Proving the ground-state spin of a six-site piece of the triangular lattice as a hopping varies

The sites, with one orbital each, lie on a triangular grid:

 1   2   3
       4   5   6

The seven nearest-neighbour bonds are 1–2–3–4–5–6, 2–4 and 3–5. The Hamiltonian is H = −t Σ hᵢⱼ + U Σ nᵢ↑nᵢ↓, where hᵢⱼ = Σσ (c†ᵢσ cⱼσ + h.c.) hops along a bond. Here t = 1 and U = 4, so energies are in units of t.

Let H(λ) be this Hamiltonian with the hopping on 3–4 multiplied by λ. E(S) is the finite model's lowest energy with six electrons and total spin S. Which spin is lowest at each point of 0.4 ≤ λ ≤ 1?

Lower bounds are rounded down, intervals where the spin is proved are rounded inwards, and those that contain a crossing outwards. Percentages come from the printed intervals.

Values on a grid prove nothing in between, but each E is a minimum of functions linear in λ, and so is concave. It therefore lies above the chord through any two lower bounds, between their points, and below the straight line ⟨H(λ)⟩ of any one trial state, whose slope is that state's hopping energy on the scaled bonds per unit λ. The lower bounds below come from verified Cholesky factorizations (the numbers of multiplets are 175 for S = 0 and 189 for S = 1; 0.1 s in all), and the lines from the lowest state at each point, rounded upwards.

λ | E(0) ≥ | line above E(0) | E(1) ≥ | line above E(1) | other spins ≥
0.4 | −2.7391 | −2.4267 − 0.7807λ | −3.0937 | −3.0785 − 0.0378λ | −2.0994
0.75 | −3.0910 | −2.199 − 1.1891λ | −3.1129 | −3.059 − 0.0716λ | −2.1198
0.769 | −3.1137 | −2.1869 − 1.205λ | −3.1142 | −3.0576 − 0.0735λ | −2.1213
1 | −3.4114 | −2.0489 − 1.3623λ | −3.1339 | −3.0372 − 0.0965λ | −2.1422

The lines above E(1) from λ = 0.4 and 0.75 meet at λ ≈ 0.5769, at a height of −3.1003. The nearest rival chord, under E(0), is at −2.9170 there and clears both ends too, so S = 1 on that whole interval. Between λ = 1 and 0.769, the chord under E(1) minus the line −2.0489 − 1.3623λ above E(0) goes from 0.2773 to −0.0176913, which gives S = 0 from 1 down to 0.783. The points were chosen one at a time, each near the middle of a long stretch that was still open. Using every interval's chords and the lines from its two ends, they decide this much:

point added | proved | share of the range left open
0.4 and 1 | S = 1 on (0.4, 0.728); S = 0 on (0.786, 1) | 9.7%
0.75 | S = 1 on (0.4, 0.7679); S = 0 on (0.77, 1) | 0.35%
0.769 | S = 1 on (0.4, 0.76934); S = 0 on (0.76959, 1) | 0.042%

The triplet and the singlet cross somewhere in 0.76934 ≤ λ ≤ 0.76959. At λ = 0.769 their lines' slopes are −0.0735 and −1.205, so raising λ favours the singlet.